Bounds on Li₂He⁶⁺ (isosceles triangle with apex angle 30°, R = 1 bohr) carried over from other molecules

Two electrons move in the continuum around fixed nuclei: Li(1) and Li(2) are each a distance R from He, at an angle of 30°, where R = 1. In atomic units Ĥ = h₁ + h₂ + 1/r₁₂, with h = −∇²/2 − 3/r_Li(1) − 2/r_He − 3/r_Li(2). Energies omit the nuclear repulsion, 9/0.5176 + 2·6/1 ≈ 29.39. The point group is C2v, with Li(1) at (0, 0.26, −0.24), He at (0, 0, 0.72) and Li(2) at (0, −0.26, −0.24). How well do certified results for other charges and sizes bound the energy E of its lowest singlet and triplet, with no new integral?

Bounds are rounded outwards (lower ones down, upper ones up), with L/κ and its weighted sum rounded down and the cost of missing charge up. Percentages come from the printed numbers.

Let another molecule have the certified lower bound L, and fit on some of these centres when enlarged κ times. Scaling gives κT − ΣZ/r + 1/r₁₂ ≥ L/κ with its charges Z, where T is the kinetic energy. Averaging over equivalent placings shares those charges out. From a library of solved molecules of comparable charge and size, a linear program picks some, with weights w that use no more repulsion than Ĥ has (Σw ≤ 1), and leave a share t = 1 − Σwκ ≥ 0 of T. If charges totalling z are missing once w is rounded down, they and tT are bounded like a hydrogenic atom, which costs z²/t for singlets and 5z²/(8t) for triplets. Then E is at least Σ wL/κ less that cost. Each row names a molecule, its charges and the centres that it is put on, and κ is the first two centres' distance here over that in the molecule (rounded up if irrational).

singlets of diatomics | L | κ | Z at Li(1) | Z at He | L/κ | w
Li₂⁴⁺ (3, 3) on Li(1), Li(2) | −16.541 | 0.517638/0.8 ≈ 0.64705 | 3 | 0 | −25.564 | 0.227
Be₂⁶⁺ (4, 4) on Li(1), Li(2) | −36.072 | 0.517638/0.4 ≈ 1.2941 | 4 | 0 | −27.875 | 0.045
Be₂⁶⁺ (4, 4) on Li(1), He | −23.854 | 1/1 = 1 | 2 | 4 | −23.854 | 0.5
B₂⁸⁺ (5, 5) on Li(1), Li(2) | −51.931 | 0.517638/0.4 ≈ 1.2941 | 5 | 0 | −40.130 | 0.227
weighted sum |  | 0.99887555 | 2.996 | 2 | −28.0940 | 0.999

With z = 2·0.004 and t = 0.00112445, E ≥ −28.0940 − 0.0570 = −28.1510.

singlets of up to three centres | L | κ | Z at Li(1) | Z at He | L/κ | w
He₃⁴⁺ (2, 2, 2) on Li(1), He, Li(2) | −12.617 | 1/1.25 = 0.8 | 2 | 2 | −15.772 | 0.409
Li₃⁷⁺ (3, 3, 3) on Li(1), He, Li(2) | −30.091 | 1/0.8 = 1.25 | 3 | 3 | −24.073 | 0.393
Li₂⁴⁺ (3, 3) on Li(1), Li(2) | −16.541 | 0.517638/0.8 ≈ 0.64705 | 3 | 0 | −25.564 | 0.06
C₂¹⁰⁺ (6, 6) on Li(1), Li(2) | −62.516 | 0.517638/0.5 ≈ 1.03528 | 6 | 0 | −60.386 | 0.136
weighted sum |  | 0.99807108 | 2.993 | 1.997 | −25.6578 | 0.998

With z = 2·0.007 + 0.003 and t = 0.00192892, E ≥ −25.6578 − 0.1499 = −25.8077. From above, the library's best singlet trial function for this shape, that of Li₂H⁵⁺ (3, 1, 3) on Li(1), He, Li(2), with κ = 1, has T ≤ 11.774, 1/r₁₂ ≤ 2.031 and Σ1/r ≥ 5.633 at Li(1)/Li(2) and 2.089 at He, so E ≤ 11.774 + (2.031 − 6·5.633 − 2·2.089) ≤ −24.171.

triplets of diatomics | L | κ | Z at Li(1) | Z at He | L/κ | w
BeLi⁵⁺ (4, 3) on Li(1), Li(2) | −21.013 | 0.517638/0.5 ≈ 1.03528 | 3.5 | 0 | −20.297 | 0.09
BeLi⁵⁺ (4, 3) on Li(1), He | −17.246 | 1/1.25 = 0.8 | 2 | 3 | −21.558 | 0.666
B₂⁸⁺ (5, 5) on Li(1), Li(2) | −42.280 | 0.517638/0.4 ≈ 1.2941 | 5 | 0 | −32.672 | 0.106
C₂¹⁰⁺ (6, 6) on Li(1), Li(2) | −62.629 | 0.517638/0.3 ≈ 1.72547 | 6 | 0 | −36.297 | 0.136
weighted sum |  | 0.99781372 | 2.993 | 1.998 | −24.5840 | 0.998

With z = 2·0.007 + 0.002 and t = 0.00218628, E ≥ −24.5840 − 0.0732 = −24.6572.

triplets of up to three centres | L | κ | Z at Li(1) | Z at He | L/κ | w
He₃⁴⁺ (2, 2, 2) on Li(1), He, Li(2) | −10.982 | 1/1.25 = 0.8 | 2 | 2 | −13.728 | 0.418
LiHeH⁴⁺ (3, 1, 2) on Li(1), He, Li(2) | −12.242 | 1/1.25 = 0.8 | 2.5 | 1 | −15.303 | 0.064
Li₃⁷⁺ (3, 3, 3) on Li(1), He, Li(2) | −25.741 | 1/0.8 = 1.25 | 3 | 3 | −20.593 | 0.365
C₂¹⁰⁺ (6, 6) on Li(1), Li(2) | −56.120 | 0.517638/0.5 ≈ 1.03528 | 6 | 0 | −54.208 | 0.15
weighted sum |  | 0.997142 | 2.991 | 1.995 | −22.3654 | 0.997

With z = 2·0.009 + 0.005 and t = 0.002858, E ≥ −22.3654 − 0.1157 = −22.4811. From above, the library's best triplet trial function for this shape, that of Li₂H⁵⁺ (3, 1, 3) on Li(1), He, Li(2), with κ = 1, has T ≤ 12.802, 1/r₁₂ ≤ 1.242 and Σ1/r ≥ 4.916 at Li(1)/Li(2) and 1.961 at He, so E ≤ 12.802 + (1.242 − 6·4.916 − 2·1.961) ≤ −19.374.

Solving this system directly shows the losses. In brackets is each bound's distance from the direct upper bound, relative to the ionization energy (the ion's ground energy, from a separate trial function, less this level's upper bound: −13.168 + 24.220 = 11.052 for ¹A₁, −13.168 + 19.535 = 6.367 for ³A₁):

spin | direct enclosure | direct, without electron repulsion | carried lower bounds | carried upper bound
singlet | [−24.2207806, −24.2207703] | −26.352 (19%) | −28.1510 (36%), −25.8077 (14%) | −24.171 (0.45%)
triplet | [−19.535350, −19.535233] | −20.708 (18%) | −24.6572 (80%), −22.4811 (46%) | −19.374 (2.5%)

The carried bounds alone put the triplet at least 1.6899 above the singlet.